Blume–Emery–Griffiths model on the rectangular lattice, with J₁, J₂, J₄, K₁ and D

The infinite rectangular lattice consists of the integer points (x, y), with metric R² = x² + 2y². Each site has a spin S = 0 or ±1, and H = Σ J SᵢSⱼ + Σ K Sᵢ²Sⱼ² + Σ D Sᵢ², counting each pair once, with couplings labelled by symmetry class.

class | R² | example | pairs per site
1 | 1 | (0,0) to (1,0) | 1
2 | 2 | (0,0) to (0,1) | 1
4 | 4 | (0,0) to (2,0) | 1

Bound the ground-state energy per site, E₀, for (J₁, J₂, J₄, K₁, D) = (5, 2, 3, 5, 2), (−10, −7, 3, 7, 5), (−4, 2, 2, 1, 1), (3, −2, 1, 2, 1), (3, 2, 1, 2, 2), (−4, 3, −2, 2, 3) and (2, −1, −1, −2, 2).

With spatial averages Q = ⟨S²⟩, C = ⟨SᵢSⱼ⟩ and X = ⟨Sᵢ²Sⱼ²⟩, the energy per site is E = J₁C₁ + J₂C₂ + J₄C₄ + K₁X₁ + DQ. An inequality that holds in every state of a small cluster can be averaged over all the cluster's symmetry images. That makes it a linear constraint on these moments in any configuration, periodic or not. Below, a, b, c, … are the values on a cluster's sites, in order, and brackets give the classes of their pairs. Each step adds a constraint that the last optimum violates, and minimizes E again. The steps were picked from a wider search, with the final certificate known.

For (5, 2, 3, 5, 2), E = 2Q + 5C₁ + 2C₂ + 3C₄ + 5X₁. Term by term, E ≥ −10 at the moments (Q, C₁, C₂, C₄, X₁) = (0, −1, −1, −1, 0).
On the pair a (0,0), b (1,0) [in class 1], ab + a²b² ≥ 0 in all 3² states, so L₁ = C₁ + X₁ ≥ 0. It was −1 at the last optimum; now linear programming gives E ≥ −5 at (0, −1, −1, −1, 1).
On (0,0), (0,1) [in class 2], a² + b² + 2ab ≥ 0 in all 3² states, so L₂ = Q + C₂ ≥ 0. It was −1; now E ≥ −3 at (0, −1, 0, −1, 1).
On the straight row a (0,0), b (1,0), c (2,0) [ab, bc in class 1; ac in 4], a² + c² + ab + 2ac + bc ≥ 0 in all 3³ states, so L₃ = Q + C₁ + C₄ ≥ 0. It was −2, but (1, 0, −1, −1, 0) still reaches −3.
On the sites of L₁, −a² − b² + a²b² ≥ −1 in all 3² states, so L₄ = 1 − 2Q + X₁ ≥ 0. It was −1; now E ≥ −3/2 at (1/2, 0, −1/2, −1/2, 0).
The certificate is E + 3/2 = 2L₁ + 2L₂ + 3L₃ + (3/2)L₄ + (3/2)X₁, in which no term is negative. From above, a search of periodic cells suggests S = −1 where x + 2y ≡ 0 mod 4; S = +1 for 2; otherwise S = 0 (4-site cell). Per cell SᵢSⱼ sums to 0 over 4, −2 over 4 and −2 over 4 pairs, which matches the optimum, so E₀ = −3/2.
Relative to the ordering energy (a uniformly random configuration’s energy minus this one’s), 32/9 + 3/2 = 91/18, the gap went 168%, 69%, 30%, 30%, 0, and dropping one constraint reopens it to 40% (L₁), 20% (L₂), 30% (L₃) or 30% (L₄). For general couplings the multipliers are J₁ − J₄ on L₁, J₂ on L₂, J₄ on L₃, (J₂ + J₄ − D)/2 on L₄ and (J₄ + 2K₁ + D − 2J₁ − J₂)/2 on X₁. Varying J₄ alone, the proof holds for 0 ≤ J₄ ≤ 5. Below 0 the structure is beaten by S = −1 where x + y ≡ 0 mod 2; otherwise S = +1 (2-site cell), with moments (1, −1, −1, 1, 1).

For (−10, −7, 3, 7, 5), E = 5Q − 10C₁ − 7C₂ + 3C₄ + 7X₁. With L₁ to L₄, E ≥ −20 at (0, 1, 1, −1, 0).
On the sites of L₂, the integer N = a−b has ⟨N⟩ = 0 and ⟨N²⟩ = 2Q − 2C₂, so N(N−1) ≥ 0 gives L₅ = Q − C₂ ≥ 0. It was −1; now E ≥ −14 at (1/2, 1, 1/2, −1, 0).
On the sites of L₁, −ab + a²b² ≥ 0 in all 3² states, so L₆ = −C₁ + X₁ ≥ 0. It was −1; now E ≥ −8 at (1, 1, 1, −1, 1).
On the sites of L₃, (2b−a−c)(2b−a−c−1) ≥ 0 gives L₇ = 3Q − 4C₁ + C₄ ≥ 0. It was −2; now E ≥ −37/8 at (5/8, 1/4, 5/8, −7/8, 1/4).
On (0,0), (2,0) [in class 4], a² + b² + 2ab ≥ 0 in all 3² states, so L₈ = Q + C₄ ≥ 0. It was −1/4; now E ≥ −13/3 at (2/3, 1/3, 2/3, −2/3, 1/3).
On the sites of L₃, a² + 2b² + c² − 2ab + 2ac − 2bc − a²b² − b²c² ≥ 0 in all 3³ states, so L₉ = 2Q − 2C₁ + C₄ − X₁ ≥ 0. It was −1/3; now E ≥ −18/5 at (3/5, 1/5, 3/5, −3/5, 1/5).
On the sites of L₃, a² + c² − ab + 2ac − bc ≥ 0 in all 3³ states, so L₁₀ = Q − C₁ + C₄ ≥ 0. It was −1/5; now E ≥ −10/3 at (2/3, 1/3, 2/3, −1/3, 1/3).
The certificate is E + 10/3 = (10/3)L₄ + 7L₅ + (16/3)L₆ + (5/3)L₉ + (4/3)L₁₀. Take S = −1 where x ≡ 0, 1 mod 6; S = +1 for 3, 4; otherwise S = 0 (6-site cell). Per cell SᵢSⱼ sums to 2 over 6, 4 over 6 and −2 over 6 pairs, which matches the optimum, so E₀ = −10/3.
Relative to the ordering energy, 58/9 + 10/3 = 88/9, the gap went 170%, 109%, 48%, 13%, 10%, 2.7%, 0, and dropping one constraint reopens it to 17% (L₄), 38% (L₅), 15% (L₆), 4.3% (L₉) or 2.7% (L₁₀). The simpler choice of S = −1 where x ≡ 0 mod 4; S = +1 for 2; otherwise S = 0 (4-site cell) has moments (1/2, 0, 1/2, −1/2, 0), so the certificate's nonzero term is L₉ = 1/2, and it lies (5/3)·(1/2) = 5/6 above the lower bound.

For (−4, 2, 2, 1, 1), E = Q − 4C₁ + 2C₂ + 2C₄ + X₁. With L₁ to L₁₀, E ≥ −7/3 at (2/3, 1/3, −2/3, −1/3, 1/3).
The certificate is E + 7/3 = 2L₂ + (7/3)L₄ + (1/3)L₆ + (5/3)L₉ + (1/3)L₁₀. Take S = −1 where x + 3y ≡ 0, 1 mod 6; S = +1 for 3, 4; otherwise S = 0 (6-site cell). Per cell SᵢSⱼ sums to 2 over 6, −4 over 6 and −2 over 6 pairs, which matches the optimum, so E₀ = −7/3.
Relative to the ordering energy, 10/9 + 7/3 = 31/9, dropping one constraint reopens the gap to 19% (L₂), 34% (L₄), 1.9% (L₆), 29% (L₉) or 1.9% (L₁₀). As C₁ = 1/3 − (1/3)L₄ − (1/3)L₆ − (2/3)L₉ + (2/3)L₁₀, any configuration within ε of E₀ has 1/3 − ε ≤ C₁ ≤ 1/3 + 2ε.

For (3, −2, 1, 2, 1), E = Q + 3C₁ − 2C₂ + C₄ + 2X₁. With L₁ to L₁₀, E ≥ −2 at (1, −1, 1, 0, 1).
On the sites of L₃, a² + 2b² + c² + 2ab + 2ac + 2bc − a²b² − b²c² ≥ 0 in all 3³ states, so L₁₁ = 2Q + 2C₁ + C₄ − X₁ ≥ 0. It was −1; now E ≥ −4/3 at (2/3, −1/3, 2/3, −1/3, 1/3).
The certificate is E + 4/3 = (4/3)L₁ + (1/3)L₃ + (4/3)L₄ + 2L₅ + (2/3)L₁₁. Take S = −1 where x ≡ 0 mod 3; S = +1 for 1; otherwise S = 0 (3-site cell). Per cell SᵢSⱼ sums to −1 over 3, 2 over 3 and −1 over 3 pairs, which matches the optimum, so E₀ = −4/3.
Relative to the ordering energy, 14/9 + 4/3 = 26/9, the gap went 23%, 0, and dropping one constraint reopens it to 40% (L₁), 2.3% (L₃), 23% (L₄), 23% (L₅) or 23% (L₁₁). For general couplings the multipliers are (J₁ + J₂ − 2J₄ + 2K₁ + D)/3 on L₁, (J₂ + 4J₄ + 2K₁ + D − 2J₁)/3 on L₃, (J₁ − 2J₂ + J₄ − K₁ − 2D)/3 on L₄, −J₂ on L₅ and (2J₁ − J₂ − J₄ − 2K₁ − D)/3 on L₁₁. Varying K₁ alone, the proof holds for 3/2 ≤ K₁ ≤ 3. Below 3/2 the structure is beaten by S = −1 where x ≡ 0 mod 2; otherwise S = +1 (2-site cell), with moments (1, −1, 1, 1, 1). Above 3 it is beaten by S = −1 where x ≡ 0 mod 4; S = +1 for 2; otherwise S = 0 (4-site cell), with moments (1/2, 0, 1/2, −1/2, 0).

For (3, 2, 1, 2, 2), E = 2Q + 3C₁ + 2C₂ + C₄ + 2X₁. With L₁ to L₁₁, E ≥ −2/3 at (2/3, −1/3, −2/3, −1/3, 1/3).
The certificate is E + 2/3 = (5/3)L₁ + 2L₂ + (2/3)L₃ + (2/3)L₄ + (1/3)L₁₁. Take S = −1 where 2x + 3y ≡ 0, 1 mod 6; S = +1 for 3, 4; otherwise S = 0 (6-site cell). Per cell SᵢSⱼ sums to −2 over 6, −4 over 6 and −2 over 6 pairs, which matches the optimum, so E₀ = −2/3.
Relative to the ordering energy, 20/9 + 2/3 = 26/9, dropping one constraint reopens the gap to 46% (L₁), 46% (L₂), 4.6% (L₃), 12% (L₄) or 12% (L₁₁). As C₁ = −1/3 + (1/3)L₁ − (2/3)L₃ + (1/3)L₄ + (2/3)L₁₁, any configuration within ε of E₀ has −1/3 − ε ≤ C₁ ≤ −1/3 + 2ε.

For (−4, 3, −2, 2, 3), E = 3Q − 4C₁ + 3C₂ − 2C₄ + 2X₁. With L₁ to L₁₁, E ≥ −4 at (1, 1, −1, 1, 1).
The certificate is E + 4 = 3L₂ + 2L₆ + 2(1 − C₁) + 2(1 − C₄). Take S = −1 where y ≡ 0 mod 2; otherwise S = +1 (2-site cell). Per cell SᵢSⱼ sums to 2 over 2, −2 over 2 and 2 over 2 pairs, which matches the optimum, so E₀ = −4.
Relative to the ordering energy, 26/9 + 4 = 62/9, dropping one constraint reopens the gap to 22% (L₂) or 7.3% (L₆). The simpler choice of S = 0 everywhere has moments (0, 0, 0, 0, 0), so the certificate's nonzero terms are 1 − C₁ = 1 and 1 − C₄ = 1, and it lies 2·1 + 2·1 = 4 above the lower bound.

For (2, −1, −1, −2, 2), E = 2Q + 2C₁ − C₂ − C₄ − 2X₁. With L₁ to L₁₁, E ≥ −4 at (1, −1, 1, 1, 1).
The certificate is E + 4 = L₅ + (1/2)L₁₁ + (1 + C₁) + (3/2)(1 − C₄) + (3/2)(1 − X₁). Take S = −1 where x ≡ 0 mod 2; otherwise S = +1 (2-site cell). Per cell SᵢSⱼ sums to −2 over 2, 2 over 2 and 2 over 2 pairs, which matches the optimum, so E₀ = −4.
Relative to the ordering energy, 4/9 + 4 = 40/9, dropping one constraint reopens the gap to 23% (L₁₁). Dropping just L₅ costs nothing. For general couplings the multipliers are −J₂ on L₅, (J₂ + D)/2 on L₁₁, J₁ − J₂ − D on (1 + C₁), (J₂ − 2J₄ + D)/2 on (1 − C₄) and (−J₂ − 2K₁ − D)/2 on (1 − X₁). Varying J₂ alone, the proof holds for −2 ≤ J₂ ≤ 0. Above 0 the structure is beaten by S = −1 where x + y ≡ 0 mod 2; otherwise S = +1 (2-site cell), with moments (1, −1, −1, 1, 1).

The searches whose results were kept took 0.04 s, with candidate clusters and inequalities already listed.